Moment hierarchy for the transverse-field Ising antiferromagnet on the maple-leaf lattice with centred hexagons, J = (1, 0.6, 0.4, 0.8), h = 0.5

Spins 1/2 with Pauli matrices X, Y, Z sit on the infinite maple-leaf lattice with centred hexagons. Its 2D cell has seven sites (A1 to A6, B), and A5(0,−1) is A5 shifted by (0,−1) cells. Each cell's 21 bonds form four symmetry classes:
class 1, J₁ = 1: A1–A3, A1–A4, A2–A5(0,−1), A2–A6(0,−1), A3–A4, A5–A6 (making triangles)
class 2, J₂ = 0.6: A1–A2, A3–A6, A4–A5(1,0) (making dimers)
class 3, J₃ = 0.4: A1–A5(1,0), A1–A6(0,−1), A2–A3, A2–A4(−1,−1), A3–A5, A4–A6 (making hexagons)
class 4, J₄ = 0.8: A1–B(1,0), A2–B, A3–B, A4–B(1,1), A5–B, A6–B(1,1) (spokes, making six-arm stars)
H = Σ J ZᵢZⱼ − h Σ Xᵢ counts each bond once, with h = 0.5. Bound the ground-state energy per site, e.

Bounds and proved ranges are rounded outwards (lower ends down, upper ends up). Gaps and percentages come from the printed numbers.

Let z₁, z₂, z₃, z₄ be the means of ⟨ZZ⟩ over each class and x(A), x(B) those of ⟨X⟩ over each letter's sites. Then e = (6/7)z₁ + (9/35)z₂ + (12/35)z₃ + (24/35)z₄ − (3/7)x(A) − (1/14)x(B). A site's X term anticommutes with its half of its bonds, of norm 2.1 at an A site and 2.4 at a B site. Their squares add, so e ≥ −(6/7)√(0.5² + 2.1²) − (1/7)√(0.5² + 2.4²) ≥ −2.2006.

Any state bounds e from above. These repeat a unit along the given cell vectors, perhaps with commuting or disjoint gates on top, so that interval arithmetic can evaluate them on the infinite lattice.
optimized unit | repeated by | e ≤
21 unentangled spins | (1,2) (1,−1) | −0.9926
14 spins with 42 commuting gates exp(−iθSᶻSᶻ), one a bond, in local axes | (1,2) (1,0) | −1.0157
one 15-site and one 13-site cluster | (2,0) (1,2) | −1.0186
one 15-site and one 13-site cluster joined by six 4-site and one 2-site gate | (2,0) (1,2) | −1.0198

The matrix ⟨P†Q⟩ over any list of operators is positive semidefinite in every state. A ground state averaged over symmetries keeps its energy, so entries can be equated under translations and 6 point operations, and many vanish or coincide by spin symmetries and time reversal. Optimizing over the remaining entries, or moments, is a semidefinite program, whose dual certificate is verified in interval arithmetic. Lists are centred on A1 and B, with 1 included, and reach is the sum of an operator's sites' distances from the centre, in bonds. For example, with A1, A3, A2, A5(1,0) as sites 0 to 3, the matrix's real part includes
P \ Q | Z₀ | Z₁ | Z₂ | Z₃ | iY₀
Z₀ | 1 | z₁ | z₂ | z₃ | x(A)
Z₁ | z₁ | 1 | z₃ | ⟨Z₁Z₃⟩ | 0
Z₂ | z₂ | z₃ | 1 | ⟨Z₂Z₃⟩ | 0
Z₃ | z₃ | ⟨Z₁Z₃⟩ | ⟨Z₂Z₃⟩ | 1 | 0
iY₀ | x(A) | 0 | 0 | 0 | 1

rung | operators added (how many at each centre) | moments | e ≥ | relative gap to −1.0198 | seconds
1 | X, Y, Z to reach 1 (21+21); H's own bond strings to reach 1 (6+6) | 66 | −1.2173 | 19% | <0.1
2 | X, Y, Z to reach 2 (57+57); H's own bond strings to reach 2 (12+12) | 249 | −1.1041 | 8.3% | <0.1
3 | other Pauli strings on bonds to reach 2 (96+96) | 1301 | −1.0496 | 2.9% | 1
4 | X, Y, Z to reach 4 (183+183); H's own bond strings to reach 6 (90+90) | 4317 | −1.0460 | 2.6% | 25

Starting from rung 3's −1.0496, each group of operators is either dropped or extended by one shell, and the extensions' gains were used to choose rung 4:
operators | e ≥ if dropped | next reach (how many) | moments | e ≥ if extended
X, Y, Z | −1.0582 | 3 (111+111) | 1972 | −1.0490
H's own bond strings | −1.1950 | 3 (30+30) | 1642 | −1.0480
other Pauli strings on bonds | −1.1041 | not run | – | –
Dropping H's own bond strings costs most, 0.1454 or 488% of that rung's gap. Of the extensions that were run, that of H's own bond strings gains most, 0.0016 or 5.4% of that rung's gap.

Rung 4 raises the −2.2006 found by hand to −1.0460, with a separate certificate that isn't printed. So −1.0460 ≤ e ≤ −1.0198, which is 0.0272 to 0.0534 below the unentangled state's −0.9926. Diagonalizing 14 sites with periods (1,2) (1,0) gives an uncertified −1.0181, which the upper bound rules out for the infinite lattice. Minimizing and maximizing a mean under rung 3 and e ≤ −1.0198 bounds it too.
symmetry-averaged mean | rung 4, uncertified | best trial state | proved range
z₁ | −0.321 | −0.320 | −0.334 to −0.263
z₂ | −0.732 | −0.749 | −0.917 to −0.459
z₃ | 0.213 | 0.274 | not run
z₄ | −0.587 | −0.613 | not run
x(A) | 0.529 | 0.495 | not run
x(B) | 0.376 | 0.198 | −0.099 to 0.663
ZZ on A1–A6 (2 steps) | 0.362 | not run | 0.009 to 0.644
ZZ on A1–B (2 steps) | 0.613 | not run | 0.361 to 0.762
ZZ on A1–A1(1,0) (3 steps) | −0.301 | not run | −0.864 to 0.170
ZZ on A1–A1(0,1) (3 steps) | −0.265 | not run | not run
ZZ on A1–A2(−1,0) (4 steps) | 0.352 | not run | not run

At other values of h, rung 3 and a state with commuting gates, its repeating unit and angles chosen afresh for each row, give these bounds, beside some of the rung's uncertified means:
h | e ≥ | e ≤ | relative gap | x(A) | x(B) | ZZ on A1–A6
0.1 | −0.8973 | −0.8922 | 0.57% | 0.17 | 0.31 | 0.34
0.3 | −0.9579 | −0.9396 | 1.9% | 0.41 | 0.34 | 0.36
0.7 | −1.1602 | −1.1212 | 3.5% | 0.62 | 0.44 | 0.34
0.9 | −1.2853 | −1.2319 | 4.3% | 0.68 | 0.51 | 0.31
1.3 | −1.5738 | −1.5178 | 3.7% | 0.80 | 0.66 | 0.21